Delsarte–Yudin and Cohn–Woo three-point bounds for 56 axes on ℝP⁹ with the long-range repulsion −√r

N = 56 undirected axes in ℝ¹⁰ act as classical particles. Two at an angle θ have the distance r = sin θ. The energy E sums −√r over all 1540 pairs, and E₀ is its minimum.

Bounds are rounded outwards (lower ones down, upper ones up). The percentages that pairs and triples leave or close come from the printed bounds.

With t = cos²θ, a pair has f(t) = −(1 − t)^(1/4). The zonal polynomials of ℝP⁹ are P₁ = (10t − 1)/9, P₂ = (56t² − 24t + 1)/33, P₃ = (1344t³ − 1120t² + 210t − 5)/429, P₄ = (8448t⁴ − 10752t³ + 4032t² − 448t + 7)/1287, … By the addition theorem, each structure factor S_k = 1 + (1/28) Σ_pairs P_k(t) is a sum of squares. For h = Σ c_k P_k,
E = 1568 c₀ − 28 h(1) + Σ_pairs (f − h) + 28 Σ_(k≥1) c_k S_k,
so E₀ ≥ 1568 c₀ − 28 h(1) if h ≤ f and c₁, c₂, … ≥ 0.

Where should h touch f? The uniform moments are ⟨t^j⟩ = 1/10, 1/40, 1/112, … If S₁ to S_m vanished, a particle's 55 partners would have Σ t^j = 56⟨t^j⟩ − 1 = 23/5, 2/5, −1/2, … up to j = m. Rule m, the Gauss or Radau quadrature for these sums, puts w partners at each root t of a polynomial. As f's derivatives are nonnegative, its Hermite interpolant there is an h ≤ f. Each has c_k ≥ 0, and proves E₀ ≥ 28 Σ w f. The last column is the rule's own 1 + Σ w P_(m+1)(t), which no real configuration can make negative. All entries are calculated from the unrounded t and w.
m | polynomial | t (w) | f(t) | lower bound | S_(m+1)
1 | 275t − 23 | 0.084 (55) | −0.9784 | −1506.738 | −0.026
2 | t(23t − 2) | 0 (2.1), 2/23 (52.9) | −1.000, −0.9775 | −1506.694 | 1.7
At m = 3, 14t² + 489t − 41 has a root outside (0, 1). Rule 2 has S₄ = 0.68, S₅ = 1.1, S₆ = 1.0, S₇ = 0.96, S₈ = 1.0, and nothing negative up to k = 14, so by duality those degrees add nothing.

For an explicit h of degree 2, round the nodes to 0, 0.1, 0.1 (doubled where h is tangent). Calculated unrounded and shown to 6 decimals, f's divided differences are
order 0: −1, −0.974004, −0.974004
order 1: 0.259963, 0.270557
order 2: 0.105941
h = −1 + 0.259963t + 0.105941t(t − 0.1)
= −1 + 0.249368t + 0.105941t²
= −0.972415 + 0.265294 P₁ + 0.062429 P₂.
Here f − h = t(t − 0.1)² f⁽³⁾(ξ)/6 ≥ 0, h(1) = −0.64469 and E₀ ≥ −1506.70.

Could real particles follow rule 2? Call its shells A, B. The polynomials ℓ_a = Σ ℓ_ak P_k that are 1 on shell a and 0 on the others are −0.15 − 10.35 P₁, 1.15 + 10.35 P₁. Sums of their products would be uniform averages, so a pair in shell c, at t, would carry 56 Σ ℓ_ak ℓ_bk P_k(t)/n_k − ℓ_a(1)δ_bc − ℓ_b(1)δ_ac triangles with the other sides a and b, where n_k = 1, 54 counts harmonics. The table uses the unrounded t and ℓ.
ab on c | Gram determinant (best signs) | count
AA on A | 1 | 9.917
AB on A | 0.913 | −8.817
BB on A | 0.826 | 61.717
AA on B | 0.913 | −0.35
AB on B | 0.826 | 2.45
BB on B | 0.79 | 49.45
The count is negative for AB on A and AA on B.

For three distinct particles x, y, z let u = x·y, v = x·z, p = y·z − uv and q = (1 − u²)(1 − v²). The zonal polynomials of the azimuths about x become Q₀ = 1, Q₁ = p, Q₂ = (9p² − q)/8, Q₃ = (11p³ − 3pq)/8, Q₄ = (143p⁴ − 66p²q + 3q²)/80, Q₅ = (39p⁵ − 26p³q + 3pq²)/16, … Averaged over triples, for i, j of the parity of k, M_k[i, j] = 54⟨u^i v^j Q_k⟩ + ⟨u^(i+j) (1 − u²)^k⟩ is positive semidefinite, by the same addition theorem, and the Gram determinant requires q ≥ p². A semidefinite program adds this up to total degree D, and interval arithmetic verifies its bound.
D | moments | nearest shells t (w) with w > 0.06, uncertified | lower bound | seconds
8 | 14 | 0 (2.1), 0.09 (52.9) | −1506.693 | 0.2
12 | 33 | 0.04 (5.5), 0.08 (35.6), 0.1 (13.9) | −1506.692 | 0.3
16 | 63 | 0.0009 (0.9), 0.07 (31.3), 0.1 (22.9) | no gain | 0.8
20 | 107 | 0.001 (0.9), 0.07 (29.3), 0.1 (24.8) | no gain | 4.2

The best of 1000 numerical descents has, numerically, 3 kinds of site (36 + 18 + 2). Its pairs lie at t = 0.024 (×162), 0.026 (×36), 0.039 (×36), 0.041 (×81), 0.059 (×1), 0.071 (×72), 0.076 (×36), 0.083 (×432), 0.089 (×216), 0.107 (×216), 0.112 (×108), 0.135 (×72), 0.151 (×36), 0.161 (×36), where f = −0.9939, −0.9934, −0.9901, −0.9897, −0.9850, −0.9818, −0.9803, −0.9786, −0.9769, −0.9720, −0.9709, −0.9645, −0.9599, −0.9571 (at the unrounded t). Its verified energy gives −1506.692 ≤ E₀ ≤ −1506.551. Random positions average −1496.749, so the correlation energy (the amount that the upper bound saves) is 9.802. Pairs alone leave 1.5% of the correlation energy. Triples close 0.7% of that at D = 8, 1.4% at D = 12, 1.4% at D = 16 and 1.4% at D = 20, leaving 1.4%.

At D = 16, S₁ to S₄ are 0, 0.00026, 1.7, 0.68 in the relaxed optimum (where 0 means under 10⁻⁴) and 3.1×10⁻⁵, 0.077, 1.6, 0.73 in the trial. On the trial, the certificate's slack comes from M₄ (40%), M₃ (29%), M₂ (24%), penalized triangles (7%) and smaller terms (under 1%). No pair's slack can exceed the gap, so interval bounds on it show that a ground state has every r ≥ 0.15.